Casimir inequalities for the spin-1 Heisenberg trimerized chain

Each cell n ∈ ℤ has spins aₙ, bₙ and cₙ of length 1 (ħ = 1), and

H = Σₙ [−aₙ·bₙ − bₙ·cₙ + cₙ·aₙ₊₁].

Bound the ground-state energy per cell, e, in exact rationals by adding angular momenta.

Bounds and percentage ranges are rounded outwards (lower ends down, upper ends up). The gap and percentages come from the printed bounds.

Averaged over n, let x = ⟨aₙ·bₙ + bₙ·cₙ⟩/2 and y = ⟨cₙ·aₙ₊₁⟩, so that e = −2x + y. A block here is two groups of spins, with one coupling inside each and one between them. The pairs in a group of total length A add up to [A(A + 1) − Σs(s + 1)]/2, and groups of lengths A ≥ B have a scalar product in [−B(A + 1), AB]. A block's lowest level, averaged over its images under the lattice's symmetries, is a linear inequality on the means, and a linear program combines these.

Single bonds give x ≤ 1 and y ≥ −2, so e ≥ −2 − 2 = −4. Such blocks of three, four, five or six gain nothing in x and y alone.

All two-group blocks of up to six among seven consecutive spins (ordered a₁, b₁, c₁, a₂, …), with 12 unknowns, stay at −4.

From above, take products of blocks in which two groups at full length are coupled to their least total spin. The projection theorem gives the moments, and a bond between blocks has their product. Periods of 1, 2 and 3 cells were searched.
- Single spins, repeated every two cells: point a₁, b₁, c₁ up and a₂, b₂, c₂ down. Then x = 1 and y = −1, so e ≤ −3.
- Pairs: nothing lower was found.
- Up to five spins: nothing lower was found.

Numerically, weighted clusters of 8 spins certify e ≥ −3.478 (0.2 s for the best cluster tried), and a matrix-product state of bond dimension 32 certifies e ≤ −3.447 (2 s). The gap between the rational bounds −4 and −3 is 1.00, about 29% of |e| ≈ 3.447. By the numerical bounds, the rational lower bound's own error is 52 to 56% of that gap.

The matrix-product state has x = 0.913 and y = −1.622 (uncertified). Its excess over −4 is the sum of each inequality's slack times its multiplier:

inequality | slack | multiplier | product
x ≤ 1 | 0.087 | 2 | 0.174
y ≥ −2 | 0.378 | 1 | 0.378

These products, from the rounded means, add up to 0.552.